Three qubits, and two modes with transverse and quadrature coupling

With Pauli matrices X, Y, Z and untruncated oscillators a and b, in units of a's quantum,
H = 0.25(Z₁ + Z₂ + Z₃) + a†a + 0.5b†b + 0.5(X₁ − X₂ + X₃)(a + a†) + [(0.3i(Y₁ + Y₃) − 0.6iY₂)b† + h.c.].
Bound the ground energy E from below, by sums of squares and by constraints on the ground state's moments.

Bounds are rounded outwards (lower ones down, upper ones up). Gaps and percentages come from the printed numbers, unless stated otherwise.

H is real and commutes with Z₁Z₂Z₃(−1)^(a†a + b†b) and the relabelling (3 → 1, 1 → 3). A Ritz state with up to 22 quanta gives E ≤ −3.17635, which is S ≈ 2.43 below the uncoupled level at −0.750. Dropping the squares A†A with A = 0.5(X₁ − X₂ + X₃) + a and 0.5A†A with A = 0.6i(Y₁ + Y₃) − 1.2iY₂ + b leaves −1.83 + 0.25(Z₁ + Z₂ + Z₃) + 0.5(X₁X₂ − X₁X₃ + X₂X₃) + 0.72(Y₁Y₂ + Y₂Y₃) − 0.36Y₁Y₃, so E ≥ −4.2961, a gap of 0.46 S.

Any other squares A†A may be dropped too, if what remains acts on the qubits alone. Letting A combine a, a†, b, b† and qubit operators of the same symmetry gives −3.5031, closing 71% of that gap. Further terms in A, the best pair first, with the runners-up in brackets:
Z₂b and Z₂b†: −3.3029, 89% closed (in their place, the pair with Z₂a would reach about −3.3036 and that with Z₁Z₃a −3.4231).
Z₁Z₂Z₃b and Z₁Z₂Z₃b†: −3.2768, 91% closed (in their place, the pair with X₁X₃a would reach about −3.2822 and that with Z₁Z₃a −3.2861).
(Z₁b + Z₃b) and (Z₁b† + Z₃b†): −3.2568, 93% closed (in their place, the pair with (i(X₁Y₃b + Y₁X₃b)) would reach about −3.2664 and that with X₁X₃a −3.2727).
(i(X₁Y₃b + Y₁X₃b)) and (i(X₁Y₃b† + Y₁X₃b†)): −3.2208, 96% closed (in their place, the pair with Y₁Y₃a would reach about −3.2456 and that with X₁X₃a −3.2457).
X₁X₃a and X₁X₃a†: −3.2028, 98% closed (in their place, the pair with Y₁Y₃a would reach about −3.2066 and that with X₁Z₂X₃b −3.2110).

Pruned and rounded, such a certificate is H = R + Σ Qᵢⱼvᵢ†vⱼ, with Q positive semidefinite and given by its lower triangle:
v = (X₁ + X₃, X₂, iY₂, i(Y₁Z₂ + Z₂Y₃), i(Z₁Y₂ + Y₂Z₃), a, a†, Z₂b, Z₂b†),
Q = [0.277; −0.24, 0.776; 0.115, −0.125, 0.062; 0.192, −0.331, 0.096, 0.202; 0.243, −0.237, 0.125, 0.198, 0.262; 0.356, −0.287, 0.096, 0.163, 0.198, 0.807; 0.144, −0.213, 0.096, 0.163, 0.198, 0, 0.193; 0.12, −0.518, 0.062, 0.228, 0.124, 0.081, 0.139, 0.416; −0.12, 0.082, −0.062, −0.072, −0.124, −0.139, −0.081, 0, 0.084].
Expanding reproduces H's terms with oscillators, for example:
X₁a: 0.356 + 0.144 = 0.5
X₂a: −0.287 − 0.213 = −0.5
iY₁b: −0.228 − 0.072 = −0.3
iY₂b: 0.518 + 0.082 = 0.6
a†a: 0.807 + 0.193 = 1
b†b: 0.416 + 0.084 = 0.5
iY₂a: −0.096 + 0.096 = 0
X₂b: 0.062 − 0.062 = 0
iY₁Z₂a: −0.163 + 0.163 = 0
iZ₁Y₂a: −0.198 + 0.198 = 0
What remains is R = −2.597 + 0.084(X₁X₂ + X₂X₃) + 0.176(Y₁Y₂ + Y₂Y₃) − 0.09(Z₁Z₂ + Z₂Z₃) − 0.554X₁X₃ − 0.404Y₁Y₃ − 0.524Z₁Z₃, whose lowest eigenvalue gives E ≥ −3.358. This short version closes 84% of the first gap.

Allowing every A that is linear in the oscillators is the same as minimizing ⟨H⟩ over moments of degree 2 with all ⟨A†A⟩ ≥ 0, and gives −3.1846. An eigenstate also has ⟨[H, O]⟩ = 0, which that optimum violates. Of the most violated cases, these four gain most, with shares from unrounded bounds:
[H, iY₁Y₂Y₃b] = 0.3(Y₁Y₂ + Y₂Y₃) − 0.6Y₁Y₃ + 0.5(X₁Y₂Y₃b + Y₁X₂Y₃b + Y₁Y₂X₃b) − 0.5iY₁Y₂Y₃b − Y₁Y₂Z₃ab − Y₁Y₂Z₃a†b + Y₁Z₂Y₃ab + Y₁Z₂Y₃a†b − Z₁Y₂Y₃ab − Z₁Y₂Y₃a†b has the mean −0.044. Imposed alone, it closes 12% of what is left.
[H, iX₁X₂Y₃b] = 0.3X₁X₂ − 0.6iX₁Z₂Y₃ + 0.3iZ₁X₂Y₃ + 0.5(X₁X₂X₃b − X₁Y₂Y₃b − Y₁X₂Y₃b) − 0.5iX₁X₂Y₃b − X₁X₂Z₃ab − X₁X₂Z₃a†b + 1.2i(X₁Z₂Y₃b² − X₁Z₂Y₃b†b) − 0.6i(Z₁X₂Y₃b² − Z₁X₂Y₃b†b) has the mean 0.068. Imposed alone, it closes 9.0% of what is left.
[H, iX₁Y₂X₃b] = −0.6X₁X₃ + 0.3i(X₁Y₂Z₃ + Z₁Y₂X₃) + 0.5(X₁X₂X₃b − X₁Y₂Y₃b − Y₁Y₂X₃b) − 0.5iX₁Y₂X₃b + X₁Z₂X₃ab + X₁Z₂X₃a†b − 0.6i(X₁Y₂Z₃b² − X₁Y₂Z₃b†b + Z₁Y₂X₃b² − Z₁Y₂X₃b†b) has the mean 0.070. Imposed alone, it closes 5.3% of what is left.
[H, X₂a] = 0.5 − 0.5(X₁X₂ + X₂X₃) − X₂a + 0.5iY₂a + 1.2(Z₂ab − Z₂b†a) has the mean −0.032. Imposed alone, it closes 2.5% of what is left.
A ground state has ⟨O†[H, O]⟩ ≥ 0 as well, since O cannot lower its energy. The cases that limit the fourth moments are
O = a²: ⟨X₁a†²a − X₂a†²a + X₃a†²a + 2a†²a²⟩ ≤ 0.
O = ab: ⟨0.3i(Y₁a†b†a + Y₃a†b†a) − 0.6iY₂a†b†a + 0.5(X₁a†b†b − X₂a†b†b + X₃a†b†b) + 1.5a†b†ab⟩ ≤ 0.
O = b²: ⟨0.6i(Y₁b†²b + Y₃b†²b) − 1.2iY₂b†²b + b†²b²⟩ ≤ 0.

In the table O runs over the products whose commutator fits the degree, and ⟨Oᵢ†[H, Oⱼ]⟩ is a positive matrix. A row keeps the bound from a subset of its constraints if that came out higher.
constraints | moments | lower bound | gap/S | time
degree 2: squares | 161 | −3.1846 | 0.0034 | 90 ms
and [H, O] | 161 | −3.1798 | 0.0014 | 0.1 s
and O†[H, O] | 161 | −3.1798 | 0.0014 | 0.2 s
degree 4: squares alone | 723 | −3.1846 | 0.0034 | 3 s
and O†[H, O] for O = a², ab, b² | 723 | −3.1799 | 0.0015 | 2 s
and [H, O] | 723 | −3.1778 | 6.0e-4 | 3 s
and O†[H, O] | 723 | −3.1778* | 6.0e-4 | 20 s
*Proved, but the solver was too inaccurate to tell whether these constraints give more.
Squares of degree 4 alone gain nothing, as their quartic terms cannot cancel. The solver's residuals are bounded with the ground state's ‖aᵏψ‖ ≤ 1.5ᵏ and ‖bᵏψ‖ ≤ 2.4ᵏ, which follow from taking those powers for O.

With ⟨H⟩ held below the Ritz bound, the sixth row encloses these moments of the equal mixture of ground states:
moment | first row's optimum (uncertified) | proved
⟨Z₁⟩ | −0.175 | [−0.178, −0.171]
⟨Z₂⟩ | −0.096 | [−0.098, −0.092]
⟨X₁a⟩ | −0.297 | [−0.31, −0.27]
⟨X₂a⟩ | 0.199 | [0.17, 0.20]
⟨iY₁b⟩ | 1.996 | [1.98, 2.04]
⟨iY₂b⟩ | −2.130 | [−2.17, −2.11]
⟨a²⟩ | 0.397 | [0.36, 0.41]
⟨a†a⟩ | 0.224 | [0.20, 0.24]
⟨b†b⟩ | 4.895 | [4.85, 5.01]